Two-sided bounds for a Dirac particle in a charge screened by an exponential cloud

In the continuum in three dimensions (ħ = c = 1, unit mass), the radial Dirac equations are G′ + κG/r = (1 + E − V)F and F′ − κF/r = (1 − E + V)G, with V = −0.8(1/r + 0.05)e^(−0.1r). The less singular solution is taken at r = 0. Bound the lowest level above −1 for κ = −3 (3d5/2) and κ = 2 (3d3/2). Errors are relative to the binding energy 1 − E.

Bounds are rounded outwards (lower ones down, upper ones up). Errors come from the printed numbers.

Eliminating F shows that Q = ∫[(G′ + κG/r)²/(1 + E − V) + (1 − E + V)G²] dr vanishes on an eigenfunction. Its denominator is positive for E > −1, as V ≤ 0. Completing the square with any guess y(r) for −F/G gives Q ≥ ∫(1 + y²)(L − E)G² dr, where L = V + (1 − y² + y′ − 2κy/r)/(1 + y²). So E ≥ inf L. Since Q falls as E rises, any G with Q < 0 at a trial energy under 1 puts a level below it (Talman's minimax). Averages are taken in G². From a simple start, and with coefficients from convex optimization, each step adds the term that does best and can be rounded and proved in interval arithmetic, with near ties going to the shorter formula. A few of the others, picked by rank, are compared with it, using unrounded and uncertified optima. The tables give L at a few radii, the lower bound's error, and the time to round and prove it. Errors are measured from the middle of a validated node count's interval.

Take κ = −3 (3d5/2). As V ≥ −0.8/r, E ≥ √(1 − (0.8/3)²) ≥ 0.9637 (1100%).
1. With y = 0.031 + 0.1116e^(−0.02r), y′ + 6y/r = 0.186/r + 0.002232(300/r − 1)e^(−0.02r) and L ≥ 0.99687, tightest at r ≈ 11 and 33.
2. Adding r/√(100 + r²) removes 92% of the error. That gain would be 94% as large with r e^(−0.1r) and 62% with r e^(−0.5r). With y = 0.0162 + 0.12048e^(−0.02r) + 0.0093r/√(100 + r²), y′ + 6y/r = 0.0972/r + 0.0024096(300/r − 1)e^(−0.02r) + 0.0186(350 + 3r²)/(100 + r²)^(3/2) and L ≥ 0.9969701, tightest at r ≈ 5.8, 11 and 22.
3. Adding r/√(2500 + r²) removes 56% of the error. That gain would be 67% as large with r/(2500 + r²) and 11% with r e^(−0.2r). With y = 0.1 + 0.0366e^(−0.02r) + 0.00678r/√(100 + r²) − 0.06795r/√(2500 + r²), y′ + 6y/r = 0.6/r + 0.000732(300/r − 1)e^(−0.02r) + 0.01356(350 + 3r²)/(100 + r²)^(3/2) − 0.1359(8750 + 3r²)/(2500 + r²)^(3/2) and L ≥ 0.9969748, tightest at r ≈ 11 and 22.
4. Adding r/(50 + r) removes 48% of the error. That gain would be 56% as large with r e^(−0.1r) and 21% with r/(100 + r²). With y = 0.14 − 0.0035e^(−0.02r) + 0.007r/√(100 + r²) − 0.0887r/√(2500 + r²) − 0.01948r/(50 + r), y′ + 6y/r = 0.84/r + 0.00007(r − 300)e^(−0.02r)/r + 0.014(350 + 3r²)/(100 + r²)^(3/2) − 0.1774(8750 + 3r²)/(2500 + r²)^(3/2) − 0.03896(175 + 3r)/(50 + r)² and L ≥ 0.9969766, tightest at r ≈ 13 and 27.
A node count gives 0.99697851 < E < 0.99697852.
step | L(5) | L(9.2) | L(15) | L(23) | L(40) | error | time
1 | 0.99813 | 0.99691 | 0.99692 | 0.99693 | 0.99691 | 3.6% | 0.1 s
2 | 0.9969728 | 0.9969707 | 0.9969721 | 0.9969712 | 0.997151 | 0.28% | 0.3 s
3 | 0.9969805 | 0.9969753 | 0.9969755 | 0.9969751 | 0.9970484 | 0.12% | 0.3 s
4 | 0.9969774 | 0.9969794 | 0.9969771 | 0.9969775 | 0.9969920 | 0.063% | 0.6 s
G = r³ e^(−0.23r) has ⟨V⟩ ≈ −0.0289352 and ⟨0.23²/(1.99718 − V)⟩ ≈ 0.0261127, whose sum is below −0.00282, so E ≤ 0.99718 (6.7%). G = r^(5/2) e^(−0.19r) has ⟨V⟩ ≈ −0.02875392 and ⟨(0.5/r + 0.19)²/(1.997029 − V)⟩ ≈ 0.02578263, whose sum is below −0.002971, so E ≤ 0.997029 (1.7%). The Schrödinger equation gives about 0.997329, rest mass included, which these bounds exclude even without the node count.

Take κ = 2 (3d3/2).
1. With y = −1.1 + 1.111r/√(25 + r²), y′ − 4y/r = 4.4/r − 1.111(75 + 4r²)/(25 + r²)^(3/2) and L ≥ 0.99396, tightest at r ≈ 3.5 and 13.
2. Adding r e^(−0.5r) removes 86% of the error. That gain would be 83% as large with e^(−0.1r). With y = −1.5 + 1.5316r/√(25 + r²) + 0.238r e^(−0.5r), y′ − 4y/r = 6/r − 1.5316(75 + 4r²)/(25 + r²)^(3/2) − 0.119(6 + r)e^(−0.5r) and L ≥ 0.99581, tightest at r ≈ 8.4 and 18.
3. Adding r e^(−2r) removes 45% of the error. That gain would be 63% as large with r/(0.25 + r²). With y = −1.49 + 1.5199r/√(25 + r²) + 0.221r e^(−0.5r) − 2.6r e^(−2r), y′ − 4y/r = 5.96/r − 1.5199(75 + 4r²)/(25 + r²)^(3/2) − 0.1105(6 + r)e^(−0.5r) + 2.6(3 + 2r)e^(−2r) and L ≥ 0.99595, tightest at r ≈ 8.1 and 18.
A node count gives 0.9961182 < E < 0.9961183.
step | L(4) | L(8.4) | L(14) | L(22) | L(40) | error | time
1 | 0.99550 | 0.99714 | 0.99402 | 0.99643 | 0.99907 | 56% | 0.1 s
2 | 0.99667 | 0.99581 | 0.99597 | 0.99591 | 0.99673 | 7.9% | 0.3 s
3 | 0.99599 | 0.99596 | 0.99606 | 0.99611 | 0.99701 | 4.3% | 0.4 s
G = r³ e^(−0.25r) has ⟨V⟩ = −3125/93312 ≈ −0.0334898 and ⟨(5/r − 0.25)²/(1.99642 − V)⟩ ≈ 0.0299015, whose sum is below −0.00358, so E ≤ 0.99642 (7.8%). G = r^2.37 e^(−0.195r) has ⟨V⟩ ≈ −0.03310026 and ⟨(4.37/r − 0.195)²/(1.996152 − V)⟩ ≈ 0.02925209, whose sum is below −0.003848, so E ≤ 0.996152 (0.87%).

Without the node counts, the best bounds above put E(2) − E(−3) between −0.00108 and −0.00082, which fixes the sign of this spin–orbit splitting.